Metropolis dynamics of a binary source with two bits of memory

A doubly infinite stationary sequence of bits continues with a 1 after 00, 01, 10 and 11 with probabilities 1/4, 3/4, 2/3 and 1/3. Each site flips at the rate min(1, new probability/old probability). Bound the generator's gap Δ in equilibrium.

All bounds are rounded outwards (lower ones down, upper ones up). The percentage width comes from the printed bounds.

Minus the generator is H = Σhᵢ, where hᵢ flips site i (the dot), and is a projector times the sum g of its two rates:
context | 0 → 1 | 1 → 0 | g
00·00 | 4/81 | 1 | 85/81
00·01 10·00 | 8/27 | 1 | 35/27
00·10 01·00 10·11 11·01 | 1 | 3/8 | 11/8
00·11 11·00 | 4/9 | 1 | 13/9
01·01 10·10 | 1 | 1/16 | 17/16
01·10 | 1 | 1/4 | 5/4
01·11 11·10 | 2/3 | 1 | 5/3
10·01 | 1 | 9/16 | 25/16
11·11 | 1/9 | 1 | 10/9

Path coupling gives Δ ≥ κ if a one-site difference between two copies always heals faster, by κ, than it spreads. It spreads to a neighbour at the difference of that neighbour's two flip rates. The worst contexts, one for each net rate:
context | healing rate | spreading rates at offsets −2,−1,1,2 | net
0011·1110 | 10/9 | 5/8, 15/16, 5/8, 3/4 | −263/144
1000·0011 | 85/81 | 19/27, 77/81, 19/27, 5/9 | −151/81
1101·0111 | 17/16 | 5/9, 15/16, 8/9, 5/8 | −35/18
0011·1100 | 10/9 | 5/8, 15/16, 15/16, 5/8 | −145/72
1000·0001 | 85/81 | 19/27, 77/81, 77/81, 19/27 | −61/27
So it fails.

On 2 free sites (in parentheses) between fixed ones, the slowest blocks of H are
00(00,01,10,11)00: [[64,−32,−32,0], [−648,1296,0,−648], [−648,0,1296,−648], [0,−243,−243,486]]/648, characteristic polynomial x(x − 2)(324x² − 923x + 299), eigenvalues 0, 0.373, 2, 2.48
00(00,01,10,11)01 (and 1 more with this spectrum): [[448,−384,−64,0], [−1296,2592,0,−1296], [−1296,0,2592,−1296], [0,−486,−81,567]]/1296, characteristic polynomial x(x − 2)(1296x² − 3607x + 1211), eigenvalues 0, 0.391, 2, 2.39
10(00,01,10,11)01: [[256,−128,−128,0], [−432,864,0,−432], [−432,0,864,−432], [0,−27,−27,54]]/432, characteristic polynomial x(x − 2)(216x² − 587x + 171), eigenvalues 0, 0.332, 2, 2.39
11(00,01,10,11)11: [[144,−72,−72,0], [−27,35,0,−8], [−27,0,35,−8], [0,−72,−72,144]]/72, eigenvalues 0, 35/72, 2, 179/72

On 3 free sites, the slowest blocks of H are
00(000,001,010,011,100,101,110,111)00: [[96,−32,−32,0,−32,0,0,0], [−648,1488,0,−648,0,−192,0,0], [−648,0,1944,−648,0,0,−648,0], [0,−243,−243,774,0,0,0,−288], [−648,0,0,0,1488,−192,−648,0], [0,−648,0,0,−648,1944,0,−648], [0,0,−243,0,−243,0,774,−288], [0,0,0,−648,0,−162,−648,1458]]/648, eigenvalues 0, 0.318, 0.922, 1.99, 2.40, …
10(000,001,010,011,100,101,110,111)11 (and 1 more with this spectrum): [[448,−192,−128,0,−128,0,0,0], [−432,1056,0,−192,0,−432,0,0], [−432,0,1152,−288,0,0,−432,0], [0,−432,−432,1296,0,0,0,−432], [−432,0,0,0,1296,−432,−432,0], [0,−243,0,0,−162,693,0,−288], [0,0,−27,0,−27,0,102,−48], [0,0,0,−162,0,−432,−432,1026]]/432, eigenvalues 0, 0.380, 0.993, 1.95, 2.55, …

The transfer matrix on 00, 01, 10, 11 is [[9,3,0,0], [0,0,3,9], [4,8,0,0], [0,0,8,4]]/12. From (x − 1)(144x³ − 12x² − 25) = 0 its top eigenvalue is 1, with left vector (32, 24, 24, 27) and right (1, 1, 1, 1). So P(000) = 24/107, P(001) = 8/107, P(010) = 6/107, P(011) = 18/107, P(100) = 8/107, P(101) = 16/107, P(110) = 18/107, P(111) = 9/107.

Upper bounds. A test function Σₓe^(ikx)uₓ gives Δ ≤ f/S, its Dirichlet form over its variance, per site. Below, [w] is 1 where the string w occurs and 0 elsewhere. For u = [000] at k = 0, f sums probability × rate × |change|² over one direction of each move that contributes: 00(1→0)00 2/321 × 1 × 9; 00(1→0)01 4/321 × 1 × 4; 00(1→0)10 4/107 × 3/8 × 1; 00(1→0)11 2/107 × 1 × 1; 10(1→0)00 4/321 × 1 × 4; 10(1→0)01 8/321 × 9/16 × 1; 01(1→0)00 4/107 × 3/8 × 1; 11(1→0)00 2/107 × 1 × 1. S is the Fourier sum of the covariances at all distances, and both come from unrounded values. The best few distinct bounds from each length of string, with k the best multiple of π/2 or π/3 for each u:
u | mean | covariance at distance 0, 1, … | k | S | f | Δ ≤
[0] | 56/107 | 0.249, 288/11449, 74/11449 | 0 | 0.445 | 131/642 | 0.459
[00] | 32/107 | 0.210, 0.135, 902/11449 | 0 | 0.852 | 91/321 | 0.333
[11] | 27/107 | 0.189, 234/11449, −408/11449 | 2π/3 | 0.273 | 17/107 | 0.582
[000] | 24/107 | 0.174, 0.118, 0.0759 | 0 | 0.7714 | 151/642 | 0.305
[101] | 16/107 | 0.127, −256/11449, 88/34347 | 2π/3 | 0.2145 | 85/642 | 0.618
[0000] | 18/107 | 0.140, 0.0979, 0.0663, 0.0427 | 0 | 0.672 | 67/321 | 0.311
Optimizing u on 3, 4, 5, 7, 9 sites (4, 8, 16, 64, 256 parameters, 0.6 s) gives Δ ≤ 0.279, 0.264, 0.261, 0.258, 0.258 at k = 0.

Lower bounds. Let εₘ be the least nonzero level of m consecutive terms with the worst fixed boundary. Terms more than 2 apart commute, so their products are ≥ 0, and ‖h‖ ≤ 5/3. Squaring the block and adding its translates, as Knabe did, then gives Δ ≥ (mεₘ − 2² × 5/3)/(m − 2), which no length below makes positive. More flexibly, a semidefinite program makes Σᵢⱼhᵢhⱼ/(m − |i − j|) − γΣhᵢ/m + Y⊗1 − 1⊗Y ≥ 0 on the block, where Y acts on the excited states of m − 1 terms, within each class of strings that they connect. Over all translates Y cancels and only distant products are missing, so H² ≥ γH and Δ ≥ γ.
m | largest matrix | εₘ ≥ | that boundary | unknowns in Y | γ | seconds
3 | 8 | 0.3177 | 00…00 | 96 | 0.170 | 0.09
4 | 16 | 0.2947 | 00…00 | 448 | 0.213 | 0.2
5 | 32 | 0.2703 | 00…00 | 1920 | 0.230 | 2
6 | 64 | 0.2605 | 00…00 | 7936 | 0.242 | 101
7 | 128 | 0.2564 | 00…00 | – | not run | 0.2
8 | 256 | 0.2527 | 00…00 | – | not run | 0.7

What mattered at m = 5. Each version of that inequality is limited by a worst block state (uncertified), whose products at distance 0, 1, … add up to about the best γ, in units of its energy. With Y = 0 it has 19, 23, 16, 23, 19% of its energy on successive terms, whereas Y forces equal shares.
version | % of its energy in the leading contexts | products by distance | γ
Y = 0 | 00·01: 15.7, 10·00: 15.7, 01·01: 12.9, 10·10: 12.9, the rest: 42.8 | 1.2481, −0.9250, −0.3340, 0.0157, 0.0038 | 0.00845
no products beyond distance 2 | 00·00: 52, 00·10: 11, 01·00: 11, 00·01: 8, the rest: 18 | 1.186, −0.869, −0.139 | 0.177
full | 00·00: 40, 00·10: 13, 01·00: 13, 00·01: 11, the rest: 23 | 1.226, −0.812, −0.218, 0.026, 0.010 | 0.230

So 0.242 ≤ Δ ≤ 0.258, a width of 6.2% of the upper bound.